Covering a molecule with small reduced density matrices: 8 electrons in 7 orbitals of molecular silicon dioxide with its Si–O3 bond stretched to 1.70 Å

Molecular silicon dioxide (O₂Si, SMILES O=[Si]=O, with its heavy atoms numbered from the left), with its Si–O3 bond stretched from 1.49 to 1.70 Å. It lies along z. Bond lengths in Å: O1–Si 1.49. We keep 8 electrons in 7 localized RHF/cc-pVDZ orbitals, and freeze the other 22. Filled in the mean field: 1 = σ(Si–O3), 2 = px(O3), 3 = πx(O1–Si), 4 = πy(O1–Si). Empty: 5 = σ*(Si–O3), 6 = πx*(O1–Si), 7 = πy*(O1–Si).

H = Σ h_pq E_pq + ½ Σ (pq|rs)(E_pq E_rs − δ_qr E_ps), where E_pq = a_p†a_q + b_p†b_q, and a and b annihilate up and down electrons. Our bounds are for this finite model, defined by these rounded integrals, with h_pq = h_qp, (pq|rs) = (qp|rs) = (rs|pq) and all others zero. Repulsion integrals under 3 were replaced by their mean field. All energies are in millihartree.
h11 = −3449, h22 = −2958, h33 = −3139, h44 = −3137, h55 = −2694, h66 = −2456, h77 = −2479, h15 = 267, h23 = 25, h26 = −138, h36 = −234, h47 = −233
(11|11) = 660, (11|22) = 559, (11|33) = 224, (11|44) = 224, (11|55) = 547, (11|66) = 352, (11|77) = 352, (22|22) = 667, (22|33) = 184, (22|44) = 183, (22|55) = 504, (22|66) = 318, (22|77) = 303, (33|33) = 646, (33|44) = 587, (33|55) = 246, (33|66) = 359, (33|77) = 338, (44|44) = 646, (44|55) = 246, (44|66) = 338, (44|77) = 359, (55|55) = 497, (55|66) = 341, (55|77) = 341, (66|66) = 363, (66|77) = 331, (77|77) = 363
(12|12) = 52, (15|15) = 147, (16|16) = 21, (17|17) = 21, (25|25) = 26, (26|26) = 59, (27|27) = 5, (34|34) = 30, (35|35) = 4, (36|36) = 75, (37|37) = 7, (45|45) = 4, (46|46) = 7, (47|47) = 75, (56|56) = 37, (57|57) = 37, (67|67) = 16
(11|15) = −117, (11|26) = 61, (11|36) = −36, (11|47) = −36, (22|15) = −159, (22|23) = −10, (22|26) = 128, (22|36) = −31, (22|47) = −28, (33|15) = 39, (33|23) = −13, (33|26) = −33, (33|36) = 133, (33|47) = 116, (44|15) = 39, (44|23) = −11, (44|26) = −30, (44|36) = 116, (44|47) = 133, (55|15) = −104, (55|23) = −3, (55|26) = 57, (55|36) = −25, (55|47) = −25, (66|15) = 18, (66|26) = −11, (66|47) = 6, (77|15) = 18, (77|26) = −6, (77|36) = 6
(12|16) = −7, (12|25) = −14, (12|35) = 5, (12|56) = −29, (13|16) = −5, (13|25) = 3, (13|56) = −6, (14|17) = −5, (14|57) = −6, (15|23) = 8, (15|26) = −74, (16|25) = −17, (16|35) = −5, (16|56) = 22, (17|45) = −5, (17|57) = 22, (23|26) = −6, (23|36) = −9, (23|47) = −7, (25|56) = −5, (26|47) = −3, (27|67) = −3, (34|37) = 9, (34|46) = 9, (34|67) = 10, (35|56) = −8, (36|47) = 61, (37|46) = 7, (37|67) = −3, (45|57) = −8, (46|67) = −3

We want to raise a lower bound on the energy E of the lowest singlet by treating small clusters of orbitals exactly. Which clusters should they be, and how much does it matter that they agree where they overlap? The variational 2-RDM (two-electron reduced density matrix) lower bound, or bootstrap, is a semidefinite program. Its unknowns are the one- and two-body moments (expectation values), and it minimizes ⟨H⟩ under conditions that the true state meets. The moments that it finds, the minimizer, need not be those of any state. They can be taken real, and averaged over spin rotations and the changes of orbitals' signs that leave H unchanged. We start with the sum rules ⟨N⟩ = 8, ⟨E_pq N⟩ = 8⟨E_pq⟩ and ⟨S²⟩ = 0, and with ⟨O†O⟩ ≥ 0 for every O that removes two electrons (the P condition), adds two (Q) or moves one (G). At each step we try several further conditions, and keep the cheapest that gains at least half as much as the best.

For orbital 1, say, α1 = a1†a1, β1 = b1†b1, α1′ = 1 − α1, n1 = E11, m1 = 2 − n1, S1 is its spin, and z1, s1 and d1 project on zero, single and double occupation. A configuration lists the number of electrons in each orbital. The upper bound comes from a truncated configuration-interaction (CI) trial state, here CISDT (up to three electrons moved from 2222000), at −15126.071. Its main configurations, with their weights rounded down, are 2222000 93.7%, 1122110 1.2%, 2211011 1.1%, 0222200 0.85%, 2122010 0.71%, 2220002 0.52%. We build several such states with the help of full CI, which is affordable here, and pick one with a small error. Full CI also guides the search, by showing how much is left to gain. Numbers are computed in floating point unless they are called proved. Proved bounds are rounded outwards. Unproved energies and gains can be off by 1 in their last digit, as we round them so that they add up. Working uses the printed numbers, an expectation value given without working uses the unrounded moments, and a 0 may be a small number rounded.

Step 1. P, Q and G give −15136.483, which leaves a gap of 10.412. We show a few of the moments, rounded, in units of 10⁻⁴. We mostly pick ones that differ a lot from the trial state's, or that a test below depends on.
moment | meaning | trial state | minimizer
m1n5 | holes in σ(Si–O3) times electrons in σ*(Si–O3) | 483 | 715
m1n7 | holes in σ(Si–O3) times electrons in πy*(O1–Si) | 9 | 520
m2n5 | holes in px(O3) times electrons in σ*(Si–O3) | 186 | 467
m3n5 | holes in πx(O1–Si) times electrons in σ*(Si–O3) | 3 | 475
n5n7 | electrons in σ*(Si–O3) times electrons in πy*(O1–Si) | 5 | 618
E51² | a pair from σ(Si–O3) to σ*(Si–O3) | −1790 | −2062
E61E52 | electrons from σ(Si–O3) to πx*(O1–Si) and from px(O3) to σ*(Si–O3) | −394 | −52
Against the trial state, the minimizer changes the terms of H that move no electrons by +11.64. Among the others, it saves most on moving two electrons from σ(Si–O3) and px(O3) to σ*(Si–O3) and πx*(O1–Si) (−5.50), then a pair from σ(Si–O3) to σ*(Si–O3) (−4.00), then a pair from πy(O1–Si) to πy*(O1–Si) (−2.96).
With K = n5 + n6 + n7 electrons excited, ⟨K(K − 1)⟩/⟨K⟩ would be 1 for double excitations alone. It is 0.96 in the trial state and 2.56 in the minimizer, whose excitations come in larger bunches.

Erdahl's T1 condition is ⟨O†O + OO†⟩ ≥ 0 for any sum O of products of three annihilators. The three-body terms cancel. T2 is like T1, but for products of a creator followed by two annihilators. The negative eigenvalues of the whole T1 matrix, over spin orbitals, add up to −3537 in those units, with most weight on products of the orbitals 267 (9%), 356 (7%), 127 (6%) and 125 (6%). Those of T2 add up to −21526, led by 5†17 (2%), 1†36 (2%), 2†36 (2%) and 7†47 (2%).

To find the numbered tests, we scan thousands of simple inequalities at the minimizer, and pick a few that it breaks, favouring short ones with a large estimated gain.

(1) X = m1 + m2 − n5, or 4 less the electrons in σ(Si–O3), px(O3) and σ*(Si–O3), takes integer values, so X² ≥ X.
⟨X⟩ = ⟨m1 + m2 − n5⟩ = 408 + 490 − 528 = 370
⟨X²⟩ = ⟨m1 + m2 + n5 + 2 z1 + 2 z2 + 2 d5 + 2 m1m2 − 2 m1n5 − 2 m2n5⟩ = 408 + 490 + 528 + 2(141) + 2(97) + 2(181) + 2(190) − 2(715) − 2(467) = 280
⟨½X(X − 1)⟩ = ½(280) − ½(370) = −45, which is impossible. The trial state gives 44.

(2) This tests the spins and occupations of σ(Si–O3), px(O3) and σ*(Si–O3) with the T1 operators u = a1a2b5 and v = a1b2a5, writing (u,v) for ⟨u†v + vu†⟩.
(u,u) = ⟨α1α2β5 + α1′α2′β5′⟩ = ⟨β5 + α1′α2′ − α1′β5 − α2′β5⟩ = 264 + 18 − 154 − 140 = −12, which is already impossible
(v,v) = ⟨α1β2α5 + α1′β2′α5′⟩ = ⟨α5 + α1′β2′ − α1′α5 − β2′α5⟩ = 264 + 77 − 203 − 140 = −2, which is already impossible
(u,v) = ⟨−a2†b5†b2a5⟩ = 46
For O = u − v, (O,O) = −12 + (−2) − 2(46) = −106, which is impossible. The trial state gives 13.6.

We can ask that a few orbitals have a positive reduced density matrix, with only the electron numbers and spins that the other orbitals can complete. Its higher moments are new unknowns, shared with any other condition on those orbitals.
A condition's cost is its number of Lagrange multipliers: one for an equation or inequality, and r(r + 1)/2 for each spin block with r rows, which makes 3724 for P, Q and G. Its least eigenvalue is that of its matrix at the current minimizer, in the moments' units, with a row for each distinct product of operators. Its gain is the rise in the bound when we add it and solve again. A density matrix has a row for each allowed state. Higher moments are chosen to make the least eigenvalue as large as possible, even where kept conditions share them.
We rank the small sets of orbitals by an estimate of their gain, and try the leading ones and a few others.
condition | cost | least eigenvalue | gain
density matrix of {1,2,5} | 105 | −3.5 | 0.769
density matrix of {1,5,7} | 105 | −7.8 | 1.013
density matrix of {2,3,6} | 105 | −5.8 | 0.808
density matrix of {2,5,6} | 105 | −4.4 | 0.459
density matrix of {3,6,7} | 105 | −0.58 | 0.053
We keep the density matrix of {1,5,7}, and the gap falls to 9.399.

T2′ extends T2 by letting each of its two squares add its own single annihilators, on any of the same orbitals, to O. Braces limit O to some orbitals. Doublet or quartet limits O to that spin. Occupation probabilities are only the diagonal of a density matrix: each pattern of up and down electrons on the orbitals gets a nonnegative probability. Three-positivity is ⟨O†O⟩ ≥ 0 for every O with terms of degree one and three, with the three-body moments as new unknowns.
How much of that density matrix was needed? Each of these follows from it, and is tried in its place.
condition | cost | least eigenvalue | gain | part of its gain
occupation probabilities of {1,5,7} | 36 | 0.02 | 0.000 | 0%
T1 on {1,5,7} | 37 | −24 | 0.029 | 3%
quartet T2 on {1,5,7} | 45 | −30 | 0.056 | 6%
density matrices of {1,5}, {1,7} and {5,7} | 45 | −4.1 | 0.008 | 1%
T2′ on {1,5,7} | 606 | −86 | 0.488 | 48%
T1 on {1,5,7} plus T2′ on {1,5,7} | 643 | – | 0.488 | 48%
three-positivity on {1,5,7} | 1094 | −45 | 0.972 | 96%

Step 2.
moment | meaning | trial state | minimizer
m2n6 | holes in px(O3) times electrons in πx*(O1–Si) | 377 | 713
m2n7 | holes in px(O3) times electrons in πy*(O1–Si) | 13 | 477
n5n7 | electrons in σ*(Si–O3) times electrons in πy*(O1–Si) | 5 | 520
S2·S5 | spin correlation of px(O3) and σ*(Si–O3) | 27 | 73
E61E52 | electrons from σ(Si–O3) to πx*(O1–Si) and from px(O3) to σ*(Si–O3) | −394 | −86
⟨K(K − 1)⟩/⟨K⟩ is 2.42, against 0.96 in the trial state.

(3) X = α6 + α7 − α2′ takes integer values, so X(X − 1) ≥ 0.
⟨½X(X − 1)⟩ = ⟨α2′ − α2′α6 − α2′α7 + α6α7⟩ = 247 − 235 − 132 + 98 = −22, which is impossible. The trial state gives 48.

(4) The spin of px(O3) can couple to σ*(Si–O3) only while that holds one electron, and S2·S5 is −¾ in a singlet and ¼ in a triplet. So S2·S5 ≤ ¼ s5.
⟨¼ s5 − S2·S5⟩ = ¼(155) − 73 ≈ −34, which is impossible. The trial state gives 6.7.

An independent density matrix keeps its higher moments to itself, which matters only if it has two or more orbitals in common with another.
condition | cost | least eigenvalue | gain if independent | gain
density matrix of {2,5} | 15 | −17 | – | 0.136
density matrix of {1,2,5} | 105 | −4.4 | 0.422 | 0.628
density matrix of {2,3,5} | 105 | −5.2 | – | 0.425
density matrix of {2,3,6} | 105 | −5.1 | – | 0.814
density matrix of {2,5,6} | 105 | −5.2 | – | 0.498
density matrix of {2,6,7} | 105 | −1.3 | – | 0.069
density matrix of {4,6,7} | 105 | −1.2 | – | 0.079
We keep the density matrix of {2,3,6}, and the gap falls to 8.585.

Step 3.
moment | meaning | trial state | minimizer
d5 | σ*(Si–O3) doubly occupied | 99 | 186
m2m4 | holes in px(O3) times holes in πy(O1–Si) | 13 | 408
n5n7 | electrons in σ*(Si–O3) times electrons in πy*(O1–Si) | 5 | 475
S2·S5 | spin correlation of px(O3) and σ*(Si–O3) | 27 | 72
E61E52 | electrons from σ(Si–O3) to πx*(O1–Si) and from px(O3) to σ*(Si–O3) | −394 | −37
⟨K(K − 1)⟩/⟨K⟩ is 2.26, against 0.96 in the trial state.

The negative eigenvalues of T1 add up to −2607, led by 125 (8%), 267 (7%), 467 (6%) and 167 (6%). Those of T2 add up to −15706, led by 2†46 (2%), 5†15 (2%), 1†36 (2%) and 2†47 (2%).

(5) W = 2 S1·S5 − 3 S2·S5 vanishes unless σ*(Si–O3) has an unpaired electron. If only orbital 1 has one too, W ≥ −3/2, and if only 2 has, W ≥ −¾. If both have, W is −¼ in the quartet and ¼ ± ½√19 in the doublets. So, rounding down, W ≥ −2 s5.
⟨2 s5 + 2 S1·S5 − 3 S2·S5⟩ = 2(110) + 2(−72) − 3(72) = −140, which is impossible. The trial state gives 20.8.

condition | cost | least eigenvalue | gain if independent | gain
density matrix of {1,2,5} | 105 | −5.7 | 0.532 | 0.778
density matrix of {1,2,7} | 105 | 1.1 | 0.000 | 0.000
density matrix of {2,4,7} | 105 | −4.4 | – | 0.435
density matrix of {2,5,6} | 105 | −5.6 | 0.267 | 0.461
We keep the density matrix of {1,2,5}, and the gap falls to 7.807.

In one more step we solve with 6 conditions, but the one that we would keep narrows the gap by only 4%. We stop without it.

These three additions cost 315. Leaving out each addition in turn would lose 0.944, 0.964 and 0.778. For comparison, P, Q and G would leave 6.468 with the density matrices of all triples at a cost of 3675, or 5.541 with all of T1 at a cost of 6958, or 1.747 with all of T2′ at a cost of 74781.

For the conditions that we kept, the Lagrange multipliers write H as a constant plus terms with nonnegative expectation values (a sum-of-squares certificate, too long to print). Rounding them and the trial state, checking in exact arithmetic and rounding the result outwards proves −15133.878 ≤ E ≤ −15126.070.
Evaluating the certificate in the trial state shows where the remaining gap is, rounded so as to add up: 0.273 in P, 2.041 in Q, 3.741 in G, 0.867 in the density matrix of {1,5,7}, 0.736 in the density matrix of {2,3,6} and 0.149 in the density matrix of {1,2,5}. Full CI gives −15127.555, so 1.484 of the gap is the trial state's own error.